A particle in a wavy disc with the harmonics 1 and 3

A hard wall follows (0.8ρ cos t, ρ sin t), with ρ = 1 + 0.2 cos t + 0.05 cos 3t. Bound the lowest eigenvalue λ of the continuum −∇² inside.

Bounds, including those on the sums u and v, are rounded outwards (lower ones down, upper ones up). Percentages come from the printed bounds.

The area is 0.817π, so Faber–Krahn gives λ ≥ 7.078. In polar coordinates, these two sums solve −∇²ψ = k²ψ exactly, for k = 2.68 and 2.72:

u = J₀(2.68r) + 0.55 J₁(2.68r) cos θ − 0.34 J₂(2.68r) cos 2θ + 0.27 J₃(2.68r) cos 3θ − 0.18 J₄(2.68r) cos 4θ
v = J₀(2.72r) + 0.58 J₁(2.72r) cos θ − 0.33 J₂(2.72r) cos 2θ + 0.25 J₃(2.72r) cos 3θ − 0.16 J₄(2.72r) cos 4θ

Along the part of the wall that symmetry doesn't repeat, with each term rounded to four decimals and left out if that gives zero:

t | r, θ | u on the wall | v on the wall
0° | 1.000, 0.0° | −0.1336 + 0.2462 − 0.1590 + 0.0676 − 0.0167 = 0.0045 | −0.1512 + 0.2525 − 0.1556 + 0.0644 − 0.0156 = −0.0055
15° | 1.001, 18.5° | −0.1350 + 0.2330 − 0.1270 + 0.0383 − 0.0046 = 0.0047 | −0.1526 + 0.2389 − 0.1243 + 0.0365 − 0.0043 = −0.0058
30° | 1.002, 35.8° | −0.1364 + 0.1988 − 0.0502 − 0.0204 + 0.0135 = 0.0053 | −0.1540 + 0.2038 − 0.0491 − 0.0194 + 0.0126 = −0.0061
45° | 1.002, 51.3° | −0.1355 + 0.1534 + 0.0349 − 0.0609 + 0.0152 = 0.0071 | −0.1531 + 0.1573 + 0.0342 − 0.0581 + 0.0141 = −0.0056
60° | 1.002, 65.2° | −0.1355 + 0.1029 + 0.1032 − 0.0653 + 0.0027 = 0.0080 | −0.1532 + 0.1056 + 0.1009 − 0.0623 + 0.0025 = −0.0065
75° | 1.004, 77.9° | −0.1384 + 0.0512 + 0.1454 − 0.0403 − 0.0112 = 0.0067 | −0.1560 + 0.0525 + 0.1422 − 0.0385 − 0.0105 = −0.0103
90° | 1.000, 90.0° | −0.1336 + 0.1590 − 0.0167 = 0.0087 | −0.1512 + 0.1556 − 0.0156 = −0.0112
105° | 0.972, 102.1° | −0.0987 − 0.0541 + 0.1425 + 0.0377 − 0.0101 = 0.0173 | −0.1167 − 0.0558 + 0.1396 + 0.0360 − 0.0094 = −0.0063
120° | 0.906, 114.8° | −0.0123 − 0.1185 + 0.0960 + 0.0529 + 0.0019 = 0.0200 | −0.0308 − 0.1230 + 0.0944 + 0.0506 + 0.0018 = −0.0070
135° | 0.809, 128.7° | 0.1274 − 0.1925 + 0.0290 + 0.0381 + 0.0074 = 0.0094 | 0.1094 − 0.2013 + 0.0286 + 0.0366 + 0.0069 = −0.0198
150° | 0.706, 144.2° | 0.2858 − 0.2593 − 0.0352 + 0.0091 + 0.0040 = 0.0044 | 0.2694 − 0.2730 − 0.0348 + 0.0087 + 0.0038 = −0.0259
165° | 0.629, 161.5° | 0.4067 − 0.3008 − 0.0755 − 0.0127 − 0.0009 = 0.0168 | 0.3922 − 0.3181 − 0.0749 − 0.0122 − 0.0008 = −0.0138
180° | 0.600, 180.0° | 0.4508 − 0.3139 − 0.0880 − 0.0198 − 0.0027 = 0.0264 | 0.4371 − 0.3323 − 0.0874 − 0.0191 − 0.0026 = −0.0043

A fine grid with a bound on the second derivative proves u ≥ 0.0039 and v ≤ −0.0042 on the whole wall. As v(0) = 1, a nodal domain of v lies inside, so λ ≤ 2.72² = 7.3984. If u were negative somewhere inside, that nodal domain would have the level 2.68², and so by Faber–Krahn an area of at least 0.8051π. For r ≤ 0.15, |Jₘ(x)| ≤ (x/2)ᵐ/m! gives u ≥ J₀(0.402) − 0.118 > 0. The remaining area 0.7945π is too small. So u is positive, and by Barta λ ≥ 2.68² = 7.1824. Linear programs for the coefficients, which must leave a margin for the gaps in the grid, give:

highest order | lower | upper | gap/upper | time
0 | 5.7 | 16.1 | 65% | 0.2 s
1 | 5.78 | 8.54 | 32% | 0.4 s
2 | 6.74 | 7.77 | 13% | 0.3 s
4 | 7.23 | 7.35 | 1.6% | 0.4 s
7 | 7.271 | 7.305 | 0.47% | 0.5 s
11 | 7.2848 | 7.2919 | 0.097% | 0.7 s
17 | 7.2874 | 7.2892 | 0.025% | 1.3 s

The best lower bound, 7.2874, beats Faber–Krahn by 3.0%.